Proving the ground-state spin of a seven-site cluster with 10 bonds as the repulsion varies

The seven sites have one orbital each, and the 10 bonds are 1–2–3–4–5–6, 1–6, 1–7, 2–6, 2–7 and 5–7. The Hamiltonian is H = −t Σ hᵢⱼ + U Σ nᵢ↑nᵢ↓, where hᵢⱼ = Σσ (c†ᵢσ cⱼσ + h.c.) hops along a bond. Here t = −1, so energies are in units of |t|.

E(S) is the finite model's lowest energy with eight electrons and total spin S. Which spin is lowest at each point of 1 ≤ U ≤ 3?

Lower bounds are rounded down, intervals where the spin is proved are rounded inwards, and those that contain a crossing outwards. Percentages come from the printed intervals.

The one-electron levels are −2.296, −1.723, −0.854, 0, 0.664, 1.176 and 3.034, so eight free electrons close a shell below a gap of 0.664. Values on a grid prove nothing in between, but each E is a minimum of functions linear in U, and so is concave. It therefore lies above the chord through any two lower bounds, between their points, and below the straight line ⟨H(U)⟩ of any one trial state, whose slope is that state's number of doubly occupied sites. The lower bounds below come from verified Cholesky factorizations (the numbers of multiplets are 490 for S = 0 and 588 for S = 1; 0.6 s in all), and the lines from the lowest state at each point, rounded upwards.

U | E(0) ≥ | line above E(0) | E(1) ≥ | line above E(1) | other spins ≥
1 | −7.3913 | −9.6482 + 2.257U | −7.0834 | −8.9949 + 1.9116U | −5.3832
1.94 | −5.3619 | −9.3544 + 2.0581U | −5.3618 | −8.7638 + 1.7537U | −3.8999
2 | −5.2388 | −9.3282 + 2.0448U | −5.2569 | −8.745 + 1.7442U | −3.8083
3 | −3.5045 | −8.2947 + 1.5968U | −3.5883 | −8.3795 + 1.5972U | −2.3355

The lines above E(1) from U = 2 and 3 meet at U ≈ 2.4864, at a height of −4.4082. The nearest rival chord, under E(0), is at −4.3952 there and clears both ends too, so S = 1 on that whole interval. The points were chosen one at a time, each near the middle of a long stretch that was still open. Using every interval's chords and the lines from its two ends, they decide this much:

point added | proved | share of the range left open
1 and 3 | S = 0 on (1, 1.6); S = 1 on (2.76, 3) | 58%
2 | S = 0 on (1, 1.916); S = 1 on (1.957, 3) | 2.1%
1.94 | S = 0 on (1, 1.9394); S = 1 on (1.941, 3) | 0.080%

The singlet and the triplet cross somewhere in 1.9394 ≤ U ≤ 1.9410. At U = 1.94 their lines' slopes are 2.0581 and 1.7537, so raising U favours the triplet.